Relaxation rate of a facilitated spin chain with a softened constraint

In equilibrium the sites of an infinite chain independently hold 0 or 1, with probabilities 2/3 and 1/3. Site i is redrawn at rate 1 if at least one of the sets {i − 1}, {i + 2} and {i + 3} holds only 1's, and at rate 1/10 otherwise. Bound the generator's gap Δ.

All bounds are rounded outwards (lower ones down, upper ones up). The percentage width comes from the printed bounds, as does the percentage after “at least”, which is rounded down.

Minus the generator is H = Σhᵢ, where hᵢ = g(1 − average over site i), and the rate g depends on the context, which is written with a dot for that site. Comparison with independent sites gives Δ ≥ 1/10.

On 2 free sites (in parentheses) between fixed ones, the nonzero blocks of H are
0(00,01,10,11)000: [[2,−1,−1,0], [−2,3,0,−1], [−2,0,12,−10], [0,−2,−20,22]]/30, characteristic polynomial x(10x − 1)(50x² − 60x + 7), eigenvalues 0, 1/10, (6 − √22)/10, (6 + √22)/10
0(00,01,10,11)001: [[11,−10,−1,0], [−20,21,0,−1], [−2,0,12,−10], [0,−2,−20,22]]/30, eigenvalues 0, 1/10, 1, 11/10
0(00,01,10,11)010 (and 10 more with this spectrum): [[2,−1,−1,0], [−2,3,0,−1], [−2,0,3,−1], [0,−2,−2,4]]/3, eigenvalues 0, 1 (×2), 2
0(00,01,10,11)100 (and 2 more with this spectrum): [[11,−1,−10,0], [−2,12,0,−10], [−20,0,30,−10], [0,−20,−20,40]]/30, characteristic polynomial x(x − 1)(10x² − 21x + 5), eigenvalues 0, (21 − √241)/20, 1, (21 + √241)/20

On 3 free sites, the slowest blocks of H are
0(000,001,010,011,100,101,110,111)000: [[3,−1,−1,0,−1,0,0,0], [−2,13,0,−1,0,−10,0,0], [−2,0,13,−10,0,0,−1,0], [0,−2,−20,32,0,0,0,−10], [−2,0,0,0,13,−1,−10,0], [0,−20,0,0,−2,32,0,−10], [0,0,−2,0,−20,0,32,−10], [0,0,0,−20,0,−20,−20,60]]/30, characteristic polynomial x(5x − 1)²(10x − 13)²(100x³ − 360x² + 287x − 33), eigenvalues 0, 0.138, 1/5 (×2), 0.954, 13/10 (×2), …
0(000,001,010,011,100,101,110,111)001 (and 1 more with this spectrum): [[12,−10,−1,0,−1,0,0,0], [−20,31,0,−1,0,−10,0,0], [−2,0,13,−10,0,0,−1,0], [0,−2,−20,32,0,0,0,−10], [−2,0,0,0,22,−10,−10,0], [0,−20,0,0,−20,50,0,−10], [0,0,−2,0,−20,0,32,−10], [0,0,0,−20,0,−20,−20,60]]/30, characteristic polynomial x(x − 1)(10x − 11)(10x² − 21x + 5)(50x³ − 210x² + 217x − 33), eigenvalues 0, 0.183, (21 − √241)/20, 1, 11/10, …

Upper bounds. A test function Σₓe^(ikx)uₓ gives Δ ≤ f/S, its Dirichlet form over its variance, per site. Below, [w] is 1 where the string w occurs and 0 elsewhere. For u = [000000] at k = 0, f sums probability × rate × |change|² over one direction of each move that contributes: 00000(1→0)00000 0.00578 × 1/15 × 36; 00000(1→0)00001 0.00289 × 1/15 × 25; 00000(1→0)0001 256/59049 × 1/15 × 16; 00000(1→0)001 128/19683 × 2/3 × 9; 00000(1→0)01 64/6561 × 2/3 × 4; 00000(1→0)100 128/19683 × 1/15 × 1; 00000(1→0)101 64/19683 × 2/3 × 1; 00000(1→0)11 32/6561 × 2/3 × 1; 10000(1→0)00000 0.00289 × 1/15 × 25; 10000(1→0)00001 0.00145 × 1/15 × 16; 10000(1→0)0001 128/59049 × 1/15 × 9; 10000(1→0)001 64/19683 × 2/3 × 4; 10000(1→0)01 32/6561 × 2/3 × 1; 1000(1→0)00000 256/59049 × 1/15 × 16; 1000(1→0)00001 128/59049 × 1/15 × 9; 1000(1→0)0001 64/19683 × 1/15 × 4; 1000(1→0)001 32/6561 × 2/3 × 1; 100(1→0)00000 128/19683 × 1/15 × 9; 100(1→0)00001 64/19683 × 1/15 × 4; 100(1→0)0001 32/6561 × 1/15 × 1; 10(1→0)00000 64/6561 × 1/15 × 4; 10(1→0)00001 32/6561 × 1/15 × 1; 1(1→0)00000 32/2187 × 2/3 × 1. S is the Fourier sum of the covariances at all distances, and both come from unrounded values. The best few distinct bounds from each length of string, with k the best multiple of π/2 or π/3 for each u:
u | mean | covariance at distance 0, 1, … | k | S | f | Δ ≤
[0] | 2/3 | 2/9 | 0 | 2/9 | 22/135 | 11/15
[00] | 4/9 | 20/81, 8/81 | 0 | 4/9 | 128/405 | 32/45
[01] | 2/9 | 14/81, −4/81 | π | 22/81 | 82/405 | 41/55
[000] | 8/27 | 152/729, 80/729, 32/729 | 0 | 376/729 | 1256/3645 | 157/235
[010] | 4/27 | 92/729, −16/729, 8/729 | π | 140/729 | 584/3645 | 146/175
[0000] | 16/81 | 1040/6561, 608/6561, 320/6561, 128/6561 | 0 | 3152/6561 | 8576/32805 | 536/985
[00000] | 32/243 | 0.114, 0.0704, 0.0412, 0.0217, … | 0 | 0.39831 | 0.19276 | 0.484
[000000] | 64/729 | 0.0801, 0.0508, 0.0313, 0.0183, … | 0 | 0.3079 | 0.1416 | 0.460
Optimizing u on 2, 3, 7, 9 sites (2, 4, 64, 256 parameters, 0.7 s) gives Δ ≤ 0.695, 0.637, 0.392, 0.378 at k = 0.

Lower bounds. Let εₘ be the least nonzero level of m consecutive terms with the worst fixed boundary. Terms more than 3 apart commute, so their products are ≥ 0, and ‖h‖ ≤ 1. Squaring the block and adding its translates, as Knabe did, then gives Δ ≥ (mεₘ − 3²)/(m − 3), which no length below makes positive. More flexibly, a semidefinite program makes Σᵢⱼhᵢhⱼ/(m − |i − j|) − γΣhᵢ/m + Y⊗1 − 1⊗Y ≥ 0 on the block, where Y acts on the excited states of m − 1 terms, within each class of strings that they connect. Over all translates Y cancels and only distant products are missing, so H² ≥ γH and Δ ≥ γ.
m | largest matrix | εₘ ≥ | that boundary | unknowns in Y | γ | seconds
4 | 16 | 0.1554 | 0…000 | 448 | 0.123 | 0.2
5 | 32 | 0.1637 | 0…000 | 1920 | 0.219 | 3
6 | 64 | 0.1660 | 0…000 | 7936 | 0.296 | 94
7 | 128 | 0.1664 | 0…000 | – | not run | 0.2
8 | 256 | 0.1664 | 0…000 | – | not run | 0.7

What mattered at m = 5. Each version of that inequality is limited by a worst block state (uncertified), whose products at distance 0, 1, … add up to about the best γ, in units of its energy. With Y = 0 it has 63, 2, 15, 19, 1% of its energy on successive terms (averaged over degenerate states), whereas Y forces equal shares.
version | % of its energy in the leading contexts | products by distance | γ
Y = 0 | 0·001: 34, 0·000: 19, 0·010: 13, 0·101: 12, the rest: 22 | 0.778, 0.050, −0.244, −0.720, 0.026 | none
no products beyond distance 3 | 0·000: 42, 0·001: 22, 0·010: 15, 1·000: 6, the rest: 15 | 0.608, 0.021, −0.173, −0.302 | 0.153
full | 0·000: 43, 0·001: 22, 0·010: 15, 1·000: 6, the rest: 14 | 0.596, 0.029, −0.171, −0.286, 0.052 | 0.219

So 0.296 ≤ Δ ≤ 0.378, a width of 22% of the upper bound. The level ε₈ ≤ 0.1665, with ≈0, ≈0, <1, 1, 4, 13, 31, 51% of its energy on successive terms, lies at least 43% below Δ: the ends put it inside the bulk gap.